Temple and Schur bounds for Fe₄ as a three-armed star

All 4 sites are Fe³⁺ (s = 5/2). H = Σ J Sᵢ·Sⱼ over 3 bonds (model values, cm⁻¹):
J = 12 on 1–3
J = 10 on 1–2
J = 8 on 1–4
Bound E(S), the lowest energy of total spin S, and find the ground state's spin.

Bounds are rounded outwards (lower ones down, upper ones up), and the squared elements w and the terms of Schur's sum are rounded up. Errors and differences come from the printed numbers.

With S(…) summing spins, H is H₀ = 10 S₁·S(2,3,4) plus V = 2 S₁·S₃ − 2 S₁·S₄. If S(2,4) and S(2,3,4) have spins a and b, H₀ has Kambe's levels ε = −5 b(b+1) + 5 S(S+1) − 43.75. Piece by piece,
  2 S₁·S₃ ≥ −2×(5/2)×(5/2 + 1) = −17.5
  −2 S₁·S₄ ≥ −2×(5/2)×(5/2) = −12.5
So V ≥ −17.5 − 12.5 = −30.

By Weyl, a sector's nth level is at least its nth ε − 30; ρ is this bound for n = 2. Its first Kambe state has ⟨H⟩ = η ≥ E, where each bond of V adds J × projection factors × the dot product of the groups it joins. V's squared elements w to other states follow from 6j symbols, and only nonzero ones are listed. Temple gives E ≥ η − Σw/(ρ − η) if η < ρ. The Schur complement gives E ≥ L if L < ρ and Σ w/(ε − 30 − L) ≤ η − L.

S = 5, 21 multiplets: (a, b) = (5, 15/2) at ε = −212.5, (4, 13/2) at −137.5, (5, 13/2) at −137.5, (3, 11/2) at −72.5, …
  η = −212.5 + 2×(1/3)×(−85/4) − 2×(1/3)×(−85/4) = −212.5, and ρ = −167.5.
  To (4, 13/2) at −137.5: w = 2²×50/21 < 9.524
  To (5, 13/2) at −137.5: w = (2×2 + 2)²×50/63 < 28.58
  Temple: E ≥ −212.5 − 38.104/45 ≥ −213.347.
  Schur: L = −213.332 works, as 9.524/45.832 + 28.58/45.832 ≤ 0.2079 + 0.6236 = 0.8315 ≤ 0.832.

S = 4, 24 multiplets: (a, b) = (4, 13/2) at ε = −187.5, (5, 13/2) at −187.5, (3, 11/2) at −122.5, (4, 11/2) at −122.5, …
  η = −187.5 + 2×(5/13)×(−75/4) − 2×(4/13)×(−75/4) = −2475/13, between −190.3847 and −190.3846. The lowest ε is degenerate, so Weyl's E ≥ −217.5 stands.

S = 3, 24 multiplets: (a, b) = (3, 11/2) at ε = −162.5, (4, 11/2) at −162.5, (5, 11/2) at −162.5, (2, 9/2) at −107.5, …
  η = −162.5 + 2×(5/11)×(−65/4) − 2×(3/11)×(−65/4) = −3705/22, between −168.4091 and −168.409. The lowest ε is degenerate, so Weyl's E ≥ −192.5 stands.

Diagonalization certifies −213.01103 ≤ E(5) ≤ −213.01102. Errors from that upper end, relative to η − E ≈ −212.5 + 213.01102 = 0.51102, with Schur and Ritz keeping the lowest Kambe states exactly:
  Weyl: ≥ −242.5 (5771%)
  Temple: ≥ −213.347 (66%)
  1 state: ≥ −213.332 (63%), ≤ −212.5 (100%)
  3 states: ≥ −213.0126 (0.31%), ≤ −213.0050 (1.2%)
  6 states: ≥ −213.01104 (<0.01%), ≤ −213.01097 (<0.01%)
With the true second level, about −141.13, in place of ρ, Temple's formula would give −212.5 − 38.104/71.37 ≈ −213.034, an error of 4.5%.

For other spins Weyl gives E(6) ≥ −182.5 from (5, 15/2), E(2) ≥ −167.5 from (2, 9/2), E(1) ≥ −142.5 from (1, 7/2), and no less for the rest. That leaves S = 4 and 5 open. With every sector diagonalized, E(5) ≤ −213.01102 and any other spin has E ≥ −191.5958, so 5 is lowest, by at least 21.41522 cm⁻¹.